Casimir inequalities for a spin-(1, ½, 1, ½) Heisenberg strip with four sites, one square and one pendant spin per cell

Each cell n ∈ ℤ has spins aₙ, bₙ, cₙ and dₙ of lengths 1, ½, 1 and ½ (ħ = 1), and

H = Σₙ [2 (aₙ·bₙ + aₙ·cₙ) + 3 (cₙ·dₙ + cₙ·cₙ₊₁ + dₙ·aₙ₊₁)].

Bound the ground-state energy per cell, e, in exact rationals by adding angular momenta.

Bounds and percentage ranges are rounded outwards (lower ends down, upper ends up), but a fraction's decimal after ≈ is rounded to the nearest. The gap and percentages come from the printed bounds.

Averaged over n, let x = ⟨aₙ·bₙ⟩, y = ⟨aₙ·cₙ⟩, z = ⟨cₙ·dₙ⟩, u = ⟨cₙ·cₙ₊₁⟩ and v = ⟨dₙ·aₙ₊₁⟩, so that e = 2x + 2y + 3z + 3u + 3v. A block here is two groups of spins, with one coupling inside each and one between them. The pairs in a group of total length A add up to [A(A + 1) − Σs(s + 1)]/2, and groups of lengths A ≥ B have a scalar product in [−B(A + 1), AB]. A block's lowest level is a linear inequality on the means, and a linear program combines these.

Single bonds give x ≥ −1, y ≥ −2, z ≥ −1, u ≥ −2 and v ≥ −1, so e ≥ −2 − 4 − 3 − 6 − 3 = −18.

Blocks of three spins:
- c₂·(c₁ + a₂) ≥ −1×(2 + 1), so y + u ≥ −3 (the last optimum had −4).
- d₁·(c₁ + a₂) ≥ −½×(2 + 1), so z + v ≥ −3/2 (was −2).
- c₂·(c₁ + c₃) ≥ −1×(2 + 1), so u ≥ −3/2 (was −2).
Then e = 2x + 2(y + u) + 3(z + v) + u ≥ −2 − 6 − 9/2 − 3/2 = −14. An optimal point is x = −1, y = −3/2, z = −1, u = −3/2, v = −1/2.

Blocks of four spins:
- a₂·(d₁ + b₂ + c₂) ≥ −1×(2 + 1), so x + y + v ≥ −3.
- c₂·(c₁ + a₂ + d₂) ≥ −1×(5/2 + 1), so y + z + u ≥ −7/2 (was −4).
- c₂·(c₁ + a₂ + c₃) ≥ −1×(3 + 1), so y + 2u ≥ −4 (was −9/2).
Then e = (5/3)x + (1/3)(x + y + v) + (1/3)(y + z + u) + (4/3)(y + 2u) + (8/3)(z + v) ≥ −5/3 − 1 − 7/6 − 16/3 − 4 = −79/6 ≈ −13.1667. An optimal point is x = −1, y = −4/3, z = −5/6, u = −4/3, v = −2/3.

Blocks of five spins:
- c₂·(c₁ + a₂ + d₂ + c₃) ≥ −1×(7/2 + 1), so y + z + 2u ≥ −9/2 (was −29/6).
Then e = (3/2)x + (1/2)(x + y + v) + (1/2)(y + z + 2u) + (y + 2u) + (5/2)(z + v) ≥ −3/2 − 3/2 − 9/4 − 4 − 15/4 = −13. An optimal point is x = −1, y = −1, z = −1/2, u = −3/2, v = −1. Such blocks of six gain nothing in x, y, z, u and v alone.

All two-group blocks of up to six among nine consecutive spins (ordered a₁, b₁, c₁, d₁, a₂, …), with 32 unknowns, stay at −13.

From above, take products of blocks in which two groups at full length are coupled to their least total spin. The projection theorem gives the moments, and a bond between blocks has their product. Periods of 1 and 2 cells were searched.
- Single spins, repeated every two cells: point a₁, d₁, b₂, c₂ up and b₁, c₁, a₂, d₂ down. Then x = −1/2, y = −1, z = −1/2, u = −1 and v = −1/2, so e ≤ −9.
- Pairs: nothing lower was found.
- Up to five spins, repeated every two cells: couple c₁ + a₂ (spin 2) with d₁ to total spin 3/2, pointing down, so that, for example, ⟨c₁·d₁⟩ = −3/4, ⟨cᶻ₁⟩ = −9/10 and ⟨dᶻ₁⟩ = 3/10; likewise c₂ + a₃ with d₂, pointing up; point b₂ up and b₁ down. Then x = −9/20, y = −81/100, z = −3/4, u = −81/100 and v = −3/4, so e ≤ −189/20 = −9.45.

Numerically, locally translation-invariant density matrices on 9 spins certify e ≥ −12.061 (2 s for the best cluster tried), and a matrix-product state of bond dimension 32 certifies e ≤ −11.635 (1 s). The gap between the rational bounds −13 and −189/20 is 3.55, about 31% of |e| ≈ 11.635. By the numerical bounds, the rational lower bound's own error is 26 to 39% of that gap.

The matrix-product state has x = −0.875, y = −1.101, z = −0.615, u = −1.172 and v = −0.774 (uncertified). Its excess over −13, which includes its own error, is the sum of each inequality's slack times its multiplier:

inequality | slack | multiplier | product
x ≥ −1 | 0.125 | 3/2 | 0.188
x + y + v ≥ −3 | 0.250 | 1/2 | 0.125
y + z + 2u ≥ −9/2 | 0.440 | 1/2 | 0.220
y + 2u ≥ −4 | 0.555 | 1 | 0.555
z + v ≥ −3/2 | 0.111 | 5/2 | 0.278

These products, from the rounded means, add up to 1.366.

With coupling J on the z, u and v bonds, e = 2x + 2y + Jz + Ju + Jv. Other blocks then matter too:
- a₁·(b₁ + c₁) ≥ −1×(3/2 + 1), so x + y ≥ −5/2.

J | optimal x, y, z, u, v | e ≥
0 to 2 | −1, −3/2, −1, −1, −1/2 | −5 − (5/2)J
2 to 8 | −1, −1, −1/2, −3/2, −1 | −4 − 3J